Thermal correlation of the spin-½ XXZ model on the diamond lattice at T = 16

The infinite diamond lattice has sites A and B in each cell (x,y,z). The bonds are A–B, A–B(−1,0,0), A–B(0,−1,0), A–B(0,0,−1) and their translates, where a bare letter means cell 0. Each site has Pauli matrices X, Y, Z, and H is the sum of XᵢXⱼ + YᵢYⱼ − 2 ZᵢZⱼ over bonds. Bound ⟨Z₁Z₂⟩, where spin 1 is on A and spin 2 is on B, in any equilibrium state at temperature T = 16 that has all of H's symmetries.

Bounds are rounded outwards (lower ones down, upper ones up), unless marked "about". Gaps come from the printed numbers.

In equilibrium no local operator a can lower the free energy, which gives the energy–entropy balance ⟨a†[H,a]⟩/T ≥ ⟨a†a⟩ ln(⟨a†a⟩/⟨aa†⟩). The right side is convex, and so at least its tangent (1 + t)⟨a†a⟩ − c⟨aa†⟩ whenever c ≥ eᵗ.

Number the nearby sites 3 = B(−1,0,0), 4 = B(0,−1,0), 5 = B(0,0,−1), 6 = A(1,0,0), 7 = A(0,1,0), 8 = A(0,0,1). Then [H, X₁] = −2iZ₁Y₂ − 4iY₁Z₂ − 2iZ₁Y₃ − 4iY₁Z₃ − 2iZ₁Y₄ − 4iY₁Z₄ − 2iZ₁Y₅ − 4iY₁Z₅ and [H, Z₁] = −2iY₁X₂ + 2iX₁Y₂ − 2iY₁X₃ + 2iX₁Y₃ − 2iY₁X₄ + 2iX₁Y₄ − 2iY₁X₅ + 2iX₁Y₅, and so on. Symmetry, with complex conjugation, reduces the averages needed below to m₁ = ⟨Z₁Z₂⟩, m₂ = ⟨X₁X₂⟩, m₃ = ⟨Z₂Z₃⟩ and m₄ = ⟨X₂X₃⟩. Each inequality is scaled to whole numbers.

For a lower bound:
a = X₁X₂ − Y₁Y₂ has ⟨a†a⟩ = 2 + 2m₁, ⟨aa†⟩ = 2 + 2m₁ and ⟨a†[H,a]⟩ = 48m₁ − 24m₂ + 48m₃, and with t = 0, c = 1 gives 2m₁ − m₂ + 2m₃ ≥ 0.
a = X₂ − X₁ − iY₁Z₂ has ⟨a†a⟩ = 3 − 2m₁ − 4m₂, ⟨aa†⟩ = 3 + 2m₁ and ⟨a†[H,a]⟩ = −4 + 44m₁ − 24m₂ − 24m₃ + 12m₄, and with t = 1/8, c = 17/15 gives −27 + 872m₁ + 360m₂ − 180m₃ + 90m₄ ≥ 0.
a = X₂ + X₁ + iY₁Z₂ + iZ₁Y₂ has ⟨a†a⟩ = 4 − 4m₁ + 8m₂, ⟨aa†⟩ = 4 + 4m₁ and ⟨a†[H,a]⟩ = −24 + 72m₁ − 96m₂ − 48m₃ − 48m₄, and with t = −1/4, c = 11/14 gives −19 + 149m₁ − 168m₂ − 42m₃ − 42m₄ ≥ 0.
Added with weights 230, 2, 3, these make −111 + 2651m₁ − 14m₂ − 26m₃ + 54m₄ ≥ 0. As no m exceeds 1 in size, m₁ ≥ 17/2651, about 0.006.

For an upper bound:
a = X₁X₂ + Y₁Y₂ has ⟨a†a⟩ = 2 − 2m₁, ⟨aa†⟩ = 2 − 2m₁ and ⟨a†[H,a]⟩ = 48m₁ − 24m₂ − 48m₃, and with t = 0, c = 1 gives 2m₁ − m₂ − 2m₃ ≥ 0.
a = X₂ − X₁ + iY₁Z₂ − iZ₁Y₂ has ⟨a†a⟩ = 4 + 4m₁, ⟨aa†⟩ = 4 − 4m₁ − 8m₂ and ⟨a†[H,a]⟩ = 8 + 56m₁ − 48m₂ + 48m₃, and with t = 1/2, c = 5/3 gives 7 − 55m₁ − 98m₂ + 18m₃ ≥ 0.
a = X₂ + X₁ − iY₁Z₂ − iZ₁Y₂ has ⟨a†a⟩ = 4 + 4m₁, ⟨aa†⟩ = 4 − 4m₁ + 8m₂ and ⟨a†[H,a]⟩ = 24 + 72m₁ − 48m₂ + 48m₃, and with t = 1, c = 11/4 gives 9 − 29m₁ + 38m₂ + 6m₃ ≥ 0.
Added with weights 201, 11, 34, these make 383 − 1189m₁ + 13m₂ ≥ 0. As no m exceeds 1 in size, m₁ ≤ 396/1189, about 0.333.

Imposing this for every a on k connected sites, at 12 equally spaced t up to ±0.6875, with stationarity and positive density matrices on k + 1 sites, is a semidefinite program. Gaps are relative to a 14-site cluster's uncertified 0.12.
k | shapes of k sites | unknown averages | m₁ ≥ | m₁ ≤ | gap | time
1 | 1 | 2 | −0.336 | 1.000 | 1113% | 0.07 s
2 | 1 | 4 | 0.039 | 0.307 | 223% | 0.08 s
3 | 1 | 31 | 0.070 | 0.233 | 136% | 0.7 s

At k = 3, the range is [−1.000, 1.000] without the balance inequalities, [0.069, 0.623] with only the negative t, [0.064, 0.235] with only the positive t, and [0.068, 0.242] with four t up to ±0.5625. Leaving out stationarity changes neither end by as much as 0.001. At other temperatures, with the t spaced to suit, it is [0.027, 0.036] at T = 64, [0.047, 0.084] at T = 32, [0.073, 0.627] at T = 8 and [0.020, 0.955] at T = 4.